Five strictly correlated electrons in a Gaussian dot

In the continuous plane, five electrons have a density ρ ∝ exp(−r²). Pairs at distance d repel with w = exp(−d/2)/d. V is the least mean repulsion of any plan, a joint distribution of the 5 positions with density ρ.

Bounds on V are rounded outwards (lower ones down, upper ones up), and percentages come from the printed numbers unless stated otherwise.

A first bound uses only ∫r²ρ = 5·1 = 5. As Σ_{i<j} d² = 5Σ|r_i|² − |Σr_i|², the mean d² of the 10 pairs is at most (1/2)·5 = 2.5, and since w is falling and convex in d², V is at least 10 times w at that d²: V ≥ 2.86.

Upper bounds. The mean number N(r) within r is 1, 2, … at r = 0.472, 0.715, 0.957, 1.27. Cut ρ into 2000 thin annuli of equal weight, deal them into 400 equally likely configurations, optimize each one's angles and rotate it at random. Placing electrons at N(r) = t, 1 + t, 2 + t, … for 0 < t < 1 gives V ≤ 4.2094, the zigzag t, 2 − t, 2 + t, 4 − t, 4 + t gives 4.1192, and annealing the deal gives 4.1055 (7 s).

Lower bounds. Suppose w ≥ g = u(r) + u(r′) + Σ_{l≤L} K_l(r, r′) cos lθ at all radii and mutual angles θ, where each kernel K_l is positive semidefinite. Summed over all pairs and self-pairs, its term is a sum of squared multipole moments, which average at least those of ρ (zero for l > 0). So V ≥ 4∫ρu + ½∬ρρK₀ − ½Σ∫ρK_l(r, r). A semidefinite program finds g in 18 radial splines, and interval arithmetic checks it everywhere, lowering it slightly where needed. Gaps to the best plan are relative to its repulsion:
L | unknowns | V ≥ | gap | time | g at r = r′ = 0.83
0 | 171 | 2.9466 | 28% | 5 s | 0.263
1 | 342 | 3.9365 | 4.1% | 7 s | 0.459 + 0.254 cos θ
2 | 513 | 4.0997 | 0.14% | 6 s | 0.560 + 0.383 cos θ + 0.086 cos 2θ
3 | 684 | 4.1009 | 0.11% | 8 s | 0.570 + 0.398 cos θ + 0.096 cos 2θ + 0.005 cos 3θ
4 | 855 | no gain | 0.11% | 10 s | 0.569 + 0.398 cos θ + 0.096 cos 2θ + 0.005 cos 3θ
Terms of g under 0.0005 in size are left out.

So 4.1009 ≤ V ≤ 4.1055. What follows is uncertified. In the best plan, multipole fluctuations account for 4% of the unrounded gap (l = 0), 33% (l = 1), 2% (l = 2) and 7% (l = 3). The rest is any other l, w − g on the plan's pairs, and discretization.

The bound's derivative approximates the Kantorovich potential v = δV/δρ; a trap −v would balance the repulsion. The last three columns are averages over the best plan, for an electron at r and for the count within r:
r | N(r) | ρ | v − v(1.8) | outward force | distance to nearest neighbour | count's variance
0.2 | 0.20 | 1.5 | 2.41 | 0.96 | 0.90 | 0.16
0.36 | 0.61 | 1.4 | 2.21 | 1.5 | 0.90 | 0.24
0.49 | 1.07 | 1.3 | 1.98 | 2.0 | 0.92 | 0.06
0.61 | 1.55 | 1.1 | 1.75 | 2.1 | 0.89 | 0.29
0.72 | 2.02 | 0.95 | 1.52 | 2.0 | 0.92 | 0.39
0.83 | 2.49 | 0.80 | 1.30 | 1.9 | 0.96 | 0.35
0.95 | 2.97 | 0.65 | 1.08 | 1.8 | 1.0 | 0.15
1.1 | 3.51 | 0.47 | 0.819 | 1.6 | 1.1 | 0.30
1.2 | 3.82 | 0.38 | 0.665 | 1.5 | 1.1 | 0.34
1.5 | 4.47 | 0.17 | 0.283 | 1.1 | 1.3 | 0.25
1.8 | 4.80 | 0.062 | 0 | 0.82 | 1.5 | 0.16

How closely the rounded series for g follow w at r = r′ = 0.83:
θ | w | L = 1 | L = 2 | L = 4
15° | 4.141 | 0.704 | 1.004 | 1.040
30° | 1.878 | 0.679 | 0.935 | 0.962
45° | 1.146 | 0.639 | 0.831 | 0.847
60° | 0.796 | 0.586 | 0.709 | 0.715
75° | 0.597 | 0.525 | 0.585 | 0.585
90° | 0.474 | 0.459 | 0.474 | 0.473
105° | 0.393 | 0.393 | 0.386 | 0.386
120° | 0.339 | 0.332 | 0.326 | 0.327
150° | 0.280 | 0.239 | 0.271 | 0.272
180° | 0.263 | 0.205 | 0.263 | 0.262

Each program's dual is a relaxed pair distribution. In any plan 5 + 2⟨Σ_{i<j} cos lθ⟩ is a mean square, but these distributions need to keep it nonnegative only for l ≤ L:
l | L = 1 | L = 2 | L = 4 | plan
1 | 0.3 | 0.6 | 0.6 | 0.7
2 | −10 | 0.7 | 0.7 | 0.6
3 | 14 | −1.2 | 0.7 | 1.1
4 | 14 | 19 | 16 | 15
5 | −6 | 1.2 | 1.1 | 2.4
6 | 6 | 6 | 7 | 3

Some of the plan's configurations, as radii and angles from the outermost, with their repulsion before rounding:
1.2 at 0°, 1.1 at 95°, 0.86 at 271°, 0.79 at 182°, 0.14 at 34°: repulsion 4.27
1.5 at 0°, 1.0 at 97°, 0.91 at 270°, 0.63 at 182°, 0.25 at 12°: repulsion 4.17
1.7 at 0°, 1.1 at 101°, 0.86 at 273°, 0.56 at 184°, 0.33 at 17°: repulsion 4.09
1.9 at 0°, 0.96 at 97°, 0.91 at 268°, 0.51 at 181°, 0.39 at 4°: repulsion 3.96
1.8 at 0°, 1.2 at 121°, 0.68 at 289°, 0.52 at 194°, 0.45 at 46°: repulsion 4.00